Two-sided bounds on the π detachment energies of pyrrolide

Pyrrolide, C₄H₄N⁻, is the planar ring N–CH–CH–CH–CH, numbered 1 to 5 in that order. The ring atoms lie on a circle in the yz plane, with z pointing from its centre to N1 and numbers increasing from +z towards +y, and outside bonds are radial. Its bonds, and their symmetric copies, are N1–C2 = 1.35, C2–C3 = 1.41, C3–C4 = 1.42 and C–H = 1.09 Å. Ĥ is the Coulomb Hamiltonian of 6 π electrons (30 more are frozen) in 5 orbitals: π₁² π₂² π₃² of Hartree–Fock (RHF) in cc-pVDZ, and the 2 virtual π combinations closest to the STO-3G space. Its rounded integrals define a finite-basis problem, not the continuum one. Energies are in eV, with totals counted from E(RHF) = −208.218 Eh. The Fock levels are π₁ −8.19 (28% on N1), π₂ −2.45 (36% on N1), π₃ −1.75 (36% each on C2 and C5), π₄ 15.44 (36% on N1) and π₅ 15.67 (36% each on C3 and C4). Percentages are uncertified weights of orbitals on atoms and, below, of vectors in excitations i → a of the RHF determinant (only the largest are listed).

ψ is the lowest of 28 ¹A₁ states (in C₂v). Bound the vertical detachment energies I₁ ≤ I₂ ≤ …, counted within each symmetry, to ²A₂ and ²B₁ states of C₄H₄N in the same orbitals, with trial spaces of up to n + 1 holes and n particles (1h, 2h1p, …) and sharp floors under higher levels. Bounds are rounded outwards. Widths are taken from the printed bounds; other table entries, intermediate steps and diagnostics use unrounded values.

As exceptions, the intervals for I + ε and comparisons between bounds come from the printed numbers. In the tables, the Ritz value θ₁ is an upper bound, and so is rounded up.

A converged Temple bound fixes ψ's energy at −1.2185. Counted from there, Ritz values θ_j are upper bounds on I_j. Let W be the Gram matrix of their residuals, with W₁₁ = σ₁². Let β_m be level m + 1, rounded down after an untimed diagonalization and proved by a Cholesky factorization, so that I_(m+1) ≥ β_m. If θ_m < β_m, the eigenvalues of the m×m matrix θ_j δ_jk − W_jk/√((β_m − θ_j)(β_m − θ_k)) are lower bounds on I₁ to I_m (Lehmann; Temple for m = 1).

²A₂ has 36 states, beginning with 90% π₃ hole, 44% π₃² → π₅, 56% π₂ π₃ → π₄ and 35% π₂ π₃ → π₄, and β₁ = 10.08, β₂ = 10.98 and β₃ = 13.04. The bare π₃ hole has θ = 1.752 + 1.218, and 31% of its variance is from 2h1p terms; its largest part is 15% π₁ π₃ → π₄. At 4h3p, θ₁ = 1.440, θ₂ = 10.085, W₁₁ = 0.6132, W₂₂ = 0.06597 and |W₁₂| = 0.2011. Temple gives I₁ ≥ 1.440 − 0.6132/(10.08 − 1.440) ≈ 1.36. For m = 2 the diagonal is 1.440 − 0.6132/9.540 = 1.38 and 10.085 − 0.06597/0.895 = 10.01, and the coupling 0.2011/√(9.540×0.895) = 0.0688, so I₁ ≥ 1.37 and I₂ ≥ 10.01.
space | size | ms | θ₁ | σ₁ | I₁ ≥ (m = 1) | I₁ ≥ (m = 2) | I₁ ≥ (m = 3) | I₂ without β₁
1h | 1 | 0.3 | 2.98 | 5.22 | −0.87 | – | – | –
2h1p | 10 | 0.4 | 2.36 | 4.60 | −0.38 | – | −28.47 | [−1.11, 11.53]
3h2p | 26 | 0.4 | 1.50 | 1.54 | 1.21 | −11.00 | 1.14 | [6.70, 10.54]
4h3p | 35 | 0.5 | 1.440 | 0.783 | 1.368 | 1.374 | 1.385 | [10.055, 10.085]
At 4h3p, m = 3 is 1.3 times as tight as Temple. At 3h2p, m = 2 is 43 times looser than Temple.

²B₁ has 39 states, beginning with 88% π₂ hole, 63% π₁ hole, 45% π₃² → π₄ and 58% π₂ π₃ → π₅, and β₁ = 6.09, β₂ = 10.07 and β₃ = 11.41. The bare π₂ hole has θ = 2.451 + 1.218, and 39% of its variance is from 2h1p terms; its largest part is 20% π₁ π₂ → π₄. At 3h2p, Temple gives I₁ ≥ 1.969 − 1.669²/(6.09 − 1.969) ≈ 1.29.
space | size | ms | θ₁ | σ₁ | I₁ ≥ (m = 1) | I₁ ≥ (m = 2) | I₁ ≥ (m = 3) | I₂ without β₁
1h | 2 | 0.4 | 3.67 | 5.49 | −8.77 | −43.90 | – | [−1.03, 9.41]
2h1p | 11 | 0.4 | 2.85 | 4.59 | −3.65 | −1.18 | – | [−0.06, 7.46]
3h2p | 28 | 0.6 | 1.97 | 1.67 | 1.29 | 1.62 | −0.23 | [5.37, 6.19]
4h3p | 37 | 0.5 | 1.903 | 0.831 | 1.737 | 1.817 | 1.829 | [5.90, 6.13]
At 4h3p, m = 3 is 2.2 times as tight as Temple. At 3h2p, m = 3 is 3.2 times looser than Temple.

The best bounds, including those from β, compare with Koopmans' theorem (ε is the Fock level, as rounded) as follows, for the distinct tabulated levels enclosed to within 2 eV:
state | largest part | I | width/I | Koopmans' −ε | I + ε
1 ²A₂ | 90% π₃ hole | [1.385, 1.440] | 3.9% | 1.75 | [−0.365, −0.310]
1 ²B₁ | 88% π₂ hole | [1.829, 1.903] | 4.0% | 2.45 | [−0.621, −0.547]
2 ²B₁ | 63% π₁ hole | [6.09, 6.13] | 0.65% | 8.19 | [−2.10, −2.06]
2 ²A₂ | 44% π₃² → π₅ | [10.08, 10.085] | 0.050% | – | –